A lower bound from overlapping impurity models for a C₁₄H₁₂ hydrocarbon with two hexagons in the Hubbard model

The molecule is C₁₄H₁₂, with the SMILES C=CC1=CC2=CC(=C)C=CC2=CC1=C. Its 14 carbons, numbered in that order, have one π orbital each, and the 15 bonds are 1–2–…–8, 9–10–11–12–13–14, 3–13, 5–11 and 7–9. The Hamiltonian is H = −t Σ hᵢⱼ + U Σ nᵢ↑nᵢ↓, where hᵢⱼ = Σσ (c†ᵢσ cⱼσ + h.c.) hops along a bond. Here t = 1 and U = 2, so energies are in units of t.

We bound E₀, the lowest energy of this finite lattice model with 14 π electrons, by writing H as small impurity models plus free electrons.

Bounds are rounded outwards (lower ones down, upper ones up, after a tiny safety margin that can shift even round values). Gaps and their percentages come from the printed numbers.

The Hückel levels are ±2.398, ±1.959, ±1.480, ±1.318, ±1.063, ±0.568 and ±0.181, so 14 free electrons close a shell below a gap of 0.362. The best determinant found, which breaks spin symmetry with |n↑ − n↓| up to 0.72, gives −11.234 and a matrix-product state of bond dimension 320 gives E₀ ≤ −12.104. The difference, 0.870, serves as the correlation energy.

Let P be the spin-summed density matrix of free electrons at a temperature τ. For τ = 0.5, the best of seven tried for single atoms, the chemical potential is 0.00 and the occupations, each rounded from its full value, are 1.98, 1.96, 1.90, 1.87, 1.79, 1.51, 1.18, 0.82, 0.49, 0.21, 0.13, 0.10, 0.04 and 0.02. In P, atom i is tied to just one other orbital, its bath fᵢ ∝ Σ Pᵢⱼcⱼ over j ≠ i. Since 2n↑n↓ = (n − 1)² + (n − 1), we take from H, for each atom, the two-orbital piece (nᵢ − 1)² − vΣσ(c†ᵢσfᵢσ + h.c.), with fᵢ normalized. What remains has no interaction, and the lowest energies of all the parts add up to a lower bound, although the fᵢ overlap. A piece's lowest energy is 0.5 − √(0.25 + 4v²). Below, fᵢ is row i of 100P, rounded and without its smallest entries; v is tuned; and the slack is the piece's mean in the trial state less its bound.

atom | fᵢ ∝ | v | energy ≥ | slack
1 | 67c₂ − 11c₄ − 8c₁₃ + 3c₁₁ | 0.33 | −0.3281 | 0.045
2 | 67c₁ + 48c₃ − 8c₁₄ − 6c₅ − 5c₁₂ | 0.6 | −0.8001 | 0.047
3 | 53c₄ + 48c₂ + 43c₁₃ − 12c₁₁ − 7c₆ + 4c₉ | 0.49 | −0.6002 | 0.089
4 | 53c₃ + 51c₅ − 14c₁₂ − 11c₁ − 7c₁₄ − 6c₇ − 4c₁₀ | 0.43 | −0.4948 | 0.077
5 | 52c₆ + 51c₄ + 45c₁₁ − 13c₉ − 11c₁₃ − 7c₈ − 6c₂ | 0.65 | −0.8929 | 0.067
6 | 52c₅ + 50c₇ − 15c₁₀ − 7c₃ − 4c₁₂ + 3c₁₄ | 0.41 | −0.4605 | 0.107
7 | 57c₈ + 50c₆ + 48c₉ − 12c₁₁ − 6c₄ + 3c₁₃ | 0.74 | −1.0622 | 0.060
8 | 57c₇ − 8c₁₀ − 7c₅ + 3c₁₂ | 0.29 | −0.2658 | 0.113
9 | 60c₁₀ + 48c₇ − 13c₅ − 8c₁₂ + 4c₃ | 0.41 | −0.4605 | 0.071
10 | 60c₉ + 50c₁₁ − 15c₆ − 8c₈ − 6c₁₃ − 4c₄ | 0.51 | −0.6360 | 0.059
11 | 52c₁₂ + 50c₁₀ + 45c₅ − 12c₃ − 12c₇ − 7c₁₄ + 3c₁ | 0.53 | −0.6721 | 0.073
12 | 52c₁₁ + 51c₁₃ − 14c₄ − 8c₉ − 5c₂ − 4c₆ + 3c₈ | 0.39 | −0.4265 | 0.103
13 | 58c₁₄ + 51c₁₂ + 43c₃ − 11c₅ − 8c₁ − 6c₁₀ + 3c₇ | 0.71 | −1.0055 | 0.060
14 | 58c₁₃ − 8c₂ − 7c₄ − 7c₁₁ + 3c₆ | 0.34 | −0.3441 | 0.120

The 14 pieces add up to at least −8.4493. H's one-body matrix less theirs has eigenvalues e = ±1.1532, ±0.7021, ±0.3678, ±0.1927, ±0.0747, ±0.0015 and ±0.0004, and the remainder is Σ e(n − 1) over those orbitals. With 14 electrons Σ e(n − 1) is at least −4.985, so E₀ ≥ −4.985 − 8.4493 = −13.4343. The 14 pieces' slacks add up to 1.091, which is 82% of the 1.3303 between this and the upper bound. The pieces take so much hopping that the gap at the Fermi level shrinks from 0.362 to almost nothing in the remainder.

With P unrounded, τ sets how far the baths reach. A piece can also be a bond with its baths (orthogonalized to it and each other), any one-body terms and tuned shares of U. Each bound is found and verified in about 0.4 s for atoms and 2.2 s for bonds, and gaps are shares of the correlation energy.

τ | neighbours' share of Σ Pᵢⱼ², i ≠ j | E₀ ≥ from 14 atoms | gap | E₀ ≥ from 15 bonds | gap
0.1 | 86% | −13.905 | 207% | −12.686 | 67%
0.2 | 90% | −13.629 | 175% | −12.686 | 67%
0.3 | 92% | −13.476 | 158% | −12.661 | 64%
0.5 | 96% | −13.421 | 151% | −12.589 | 56%
0.7 | 98% | −13.523 | 163% | −12.556 | 52%
1 | 99% | −13.717 | 185% | −12.585 | 55%
2 | 99.9% | −13.994 | 217% | −12.725 | 71%

Without baths, the bounds and gaps are −17.933 (670%) for atoms, −16.061 (455%) for bonds, −14.355 (259%) for triples and −13.150 (120%) for connected sets of four. At best, −12.556 ≤ E₀ ≤ −12.104. At other U, the best of those temperatures give:

U | best determinant | E₀ ≤ | τ | E₀ ≥ from atoms | gap | τ | E₀ ≥ from bonds | gap
0.5 | −16.182 | −16.257 | 0.1 | −16.505 | 331% | 0.1 | −16.336 | 105%
1 | −14.440 | −14.732 | 0.2 | −15.339 | 208% | 0.1 | −14.942 | 72%
4 | −6.905 | −8.341 | 1 | −10.446 | 147% | 1 | −9.045 | 49%
8 | −3.670 | −4.754 | 2 | −6.757 | 185% | 2 | −5.352 | 55%